The hyperfine ground state of a metal ion with 5 nuclei

A spin 3/2, S₁, has H = Σ A S₁·I (model values, MHz) with 1 × ⁵⁹Co (I = 7/2, A = 40), 2 × ³¹P (I = 1/2, A = 10) and 2 × ¹H (I = 1/2, A = 5). Bound the lowest energy E₀.

Bounds are rounded outwards (lower ones down, upper ones up), term by term in the sums for δ. Errors come from the printed bounds.

E₀ is at least the sum of the minima of H's parts, and for spins a ≤ b a dot product lies between −a(b+1) and ab. Nucleus by nucleus, E₀ ≥ −40×(3/2)×(7/2 + 1) − 2×10×(1/2)×(3/2 + 1) − 2×5×(1/2)×(3/2 + 1) = −307.5.

Call the groups' total spins S₂ to S₄. A star of bonds has no sign problem, so by Perron–Frobenius the ground state has each at its largest size, K = 7/2 for S₂, 2×1/2 = 1 for S₃ and 2×1/2 = 1 for S₄. Lieb–Mattis gives its total spin, S = |7/2 + 1 + 1 − 3/2| = 4. The collinear state gives E₀ ≤ −(3/2)×(40×7/2 + 10×1 + 5×1) = −232.5, and group by group E₀ ≥ −40×(3/2)×(7/2 + 1) − 10×1×(3/2 + 1) − 5×1×(3/2 + 1) = −307.5.

Slice the couplings into nested layers, each with one coupling to a sum of spins S(…):
  30 S₁·S₂ ≥ −30×(3/2)×(7/2 + 1) = −202.5
  5 S₁·S(2,3) ≥ −5×(3/2)×(9/2 + 1) = −41.25
  5 S₁·S(2,3,4) ≥ −5×(3/2)×(11/2 + 1) = −48.75
So E₀ ≥ −292.5.

Split S₁ into 3 spins 1/2, and minimize each alone. For spin 1/2 and A > 0 the ground state has every group up and the central spin down, mixed with single flip-flops. Its energy is −ΣAK/2 − δ, where the secular equation reads δ = Σ A²K/(2ΣAK + 2δ − A). Here 2ΣAK = 310 and A²K = 40²×7/2 = 5600, 10²×1 = 100, 5²×1 = 25. The right side falls with δ, so upper and lower bounds alternate, starting from half the largest A:
  δ ≤ 20 gives δ ≥ 5600/310 + 100/340 + 25/345 ≥ 18.06 + 0.29 + 0.07 = 18.42
  δ ≥ 18.42 gives δ ≤ 5600/306.84 + 100/336.84 + 25/341.84 ≤ 18.26 + 0.3 + 0.08 = 18.64
  δ ≤ 18.64 gives δ ≥ 5600/307.28 + 100/337.28 + 25/342.28 ≥ 18.224 + 0.296 + 0.073 = 18.593
  δ ≥ 18.593 gives δ ≤ 5600/307.186 + 100/337.186 + 25/342.186 ≤ 18.23 + 0.297 + 0.074 = 18.601
So E₀ ≥ −3×(310/4 + 18.601) = −288.303.

From above, couple spins of sizes a and b to c (a ⊗ b → c), step by step. In a coupled state Sᵢ acts as gᵢS(X) (projection theorem), with g = 1 at first. Joining X to Y adds the energy G times the product S(X)·S(Y), where G = Σ A gᵢgⱼ over the bonds between them:
  Align S(3,4) to 2: g = 1/2.
  S₁ with S₂, 3/2 ⊗ 7/2 → 2: product (6 − 3.75 − 15.75)/2 = −6.75, G = 40, energy −270; g scales by (3.75 − 6.75)/6 = −1/2 and 3/2.
  S(1,2) with S(3,4), 2 ⊗ 2 → 4: product (20 − 6 − 6)/2 = 4, G = 10×(−1/2)×(1/2) + 5×(−1/2)×(1/2) = −3.75, energy −15.
So E₀ ≤ −270 − 15 = −285, with S = 4.

Diagonalizing 18 states certifies −287.36 ≤ E₀ ≤ −287.35 MHz. Measured from the upper end, and relative to the 54.85 that it gains below the collinear state, the errors are 37% for nuclei, 37% for groups, 9.4% for layers, 1.7% for δ and 4.3% for the coupled state. At total Sᶻ = 4, ⟨Sᶻ⟩ ≈ −1.100 for S₁, 3.111 for S₂, 0.991 for S₃ and 0.998 for S₄.